Be³⁺ at the tip of a cone, m = 2: finding a lower bound with a short, complete proof

An electron moves at distance r from a nucleus of charge 4 fixed at the origin. A hard wall confines it to z ≥ 0.2r. E is the lowest level with angular momentum 2 about the z axis. In atomic units
  H = −∇²/2 + V, with V = −4/r.
A large variational calculation gives E ≈ −0.405483 (computed), and the continuum for this symmetry starts at 0. The task is to prove a lower bound without a basis set.

The configurations are |z| ≤ r with z ≥ 0.2r. The lowest state is unique and has no nodes beyond those that its symmetry forces, so it is χ times a function of r and z, where χ = (x + iy)². As ∇²χ = 0, ∇²(χf) = χΔf, where Δf = ∇²f + 2∇χ·∇f/χ. Then
  |∇r|² = 1, |∇z|² = 1, ∇r·∇z = z/r, Δr = 6/r, Δz = 0.

The local energy of φ = χ exp(−S) is
  W = Hφ/φ = V + ΔS/2 − |∇S|²/2.
For any state ψ of this form, integration by parts gives ⟨ψ|H − W|ψ⟩ = ∫|∇ψ − ψ∇φ/φ|²/2 ≥ 0, so E ≥ inf W (Barta's inequality). Here S must be finite inside the region. It may have cusps, but no kink across a surface, which would add a delta function to W. To be checked by hand, the proof must be short, so allow at most 25 terms in the numerator of W minus a constant, as one fraction in r and z. Limits are for ε → 0⁺. Proved bounds are rounded outwards.

A beam search adds simple terms to S one at a time, within that limit, with constants sized from the variational calculation. At each step it keeps up to three forms of S, judged by their gap to the computed E and the length of the numerator, and in all it tries about 55. The steps below retrace the start of the winning form, and show in hindsight that all but the last fall short of the final bound. Each new term is compared with others that are picked afterwards, from those that do clearly worse, or from the best few of those that are too long for the search.

Start with S = αr + β ln(r) + γ ln(z − 0.2r), for which
  W = 5β/(2r²) + (3α − 4)/r − 3γ/(5r(z − 0.2r)) − (25γ² + 26γ)/(50(z − 0.2r)²) + γz/(5r(z − 0.2r)²) − (β/r + α − 0.2γ/(z − 0.2r))²/2 − γz(β/r + α − 0.2γ/(z − 0.2r))/(r(z − 0.2r)).
A search over simple configurations finds a few that bound inf W from above.
  At r = 5, z = 1 + ε (at the wall, at 78° to +z), ε²W tends to C₁ = −12γ²/25 − 12γ/25, which must not be negative.
  At r = ε, z = ε (at the origin, along +z), ε²W tends to C₂ = −β²/2 − βγ − γ²/2 + 5β/2 − 5γ/4, which must not be negative.
  At r = 5, z = 5 (along +z), W is W₁ = −α²/2 − αβ/5 − αγ/5 − β²/50 − βγ/25 − γ²/50 + 3α/5 + β/10 − γ/20 − 4/5.
So inf W ≤ W₁ + C₁/3 + C₂/149 = −α²/2 − αβ/5 − αγ/5 − 87β²/3725 − 174βγ/3725 − 683γ²/3725 + 3α/5 + 87β/745 − 1627γ/7450 − 4/5, which is concave. Whatever the coefficients, that is at most −0.443.

Some candidates for a term δf, with all the coefficients optimized (computed):
  f | terms in the numerator | best δ | inf W
  z²/r² | 13 | −0.22 | −0.418
  z/r | 11 | −0.36 | −0.411
  ln(20 + r²) | 21 | no gain (meaning under about 1% of what is left to gain)
  z²/(20 + r²) | 51 | −0.44 | −0.424
  ln(5 + r) | 15 | no gain
Another candidate within the limit, ln(r + z), does better at this step. But the winning form has f = z/r, for which Δf = −6z/r³, so that S = αr + β ln(r) + γ ln(z − 0.2r) + δz/r.
The winning form has one more term, r/(r + z), which raises inf W to about −0.405550 (computed). But no short proof is found beyond this step, so stop here.
This step's optimum has α ≈ 0.906, β ≈ −0.413, γ ≈ −1.00 and δ ≈ −0.363, and gives inf W ≈ −0.4108. To leave room to round the coefficients, aim for E ≥ −0.411. No short proof of that is found, nor of E ≥ −0.413, so settle for E ≥ −0.415.

Round the coefficients to fractions one at a time, optimizing the rest again. Repeat with larger denominators, and keep the shortest proof found. With S = 9r/10 − 2 ln(r)/5 − ln(z − 0.2r) − 2z/(5r),
  ∂S/∂r = −2/(5r) + 2z/(5r²) + 9/10 + 1/(5(z − 0.2r)) = (14r² − 24rz + 20z² − 9r³ + 45r²z)/(10r²(5z − r))
  ∂S/∂z = −2/(5r) − 1/(z − 0.2r) = −(23r + 10z)/(5r(5z − r))
  ΔS = −2/r² + 12z/(5r³) + 27/(5r) + 6/(5r(z − 0.2r)) + 26/(25(z − 0.2r)²) − 2z/(5r(z − 0.2r)²)
Multiply W + 0.415 by D = 200r⁴(5z − r)², which is positive, one part at a time:
  D(V + 0.415) = −800r⁵ + 8000r⁴z − 20000r³z² + 83r⁶ − 830r⁵z + 2075r⁴z²
  DΔS/2 = 1800r⁴ + 4240r³z − 7400r²z² + 6000rz³ + 540r⁵ − 5400r⁴z + 13500r³z²
  D|∇S|²/2 = (14r² − 24rz + 20z² − 9r³ + 45r²z)² − 4z(14r² − 24rz + 20z² − 9r³ + 45r²z)(23r + 10z) + 4r²(23r + 10z)²
    = 2312r⁴ − 120r³z + 3184r²z² − 1840rz³ − 400z⁴ − 252r⁵ + 2520r⁴z − 6300r³z² + 81r⁶ − 810r⁵z + 2025r⁴z²
  N = D(W + 0.415) = −512r⁴ + 4360r³z − 10584r²z² + 7840rz³ + 400z⁴ − 8r⁵ + 80r⁴z − 200r³z² + 2r⁶ − 20r⁵z + 50r⁴z²
Put z = r − 4rv/5, with r ≥ 0 and 0 ≤ v ≤ 1. Then
  25N = 32r⁴N₁
  N₁ = 1175 − 100r − 5195v + 25r² + 200rv + 7668v² − 50r²v − 100rv² − 3776v³ + 25r²v² + 128v⁴
    = 121(1 − v)(5 − 9v)²/3 + 25(1 − v)²(2 − r)² + 8(1 − v)²(5 − 9v)²/5 + 53(1 − 2v)²(1 − v)/2 + (1 − v)(5 + 42v² + 48v³)/30
In the final forms, every term is a product of squares and of factors that are nonnegative in the allowed ranges, so W ≥ −0.415 everywhere, and E ≥ −0.415.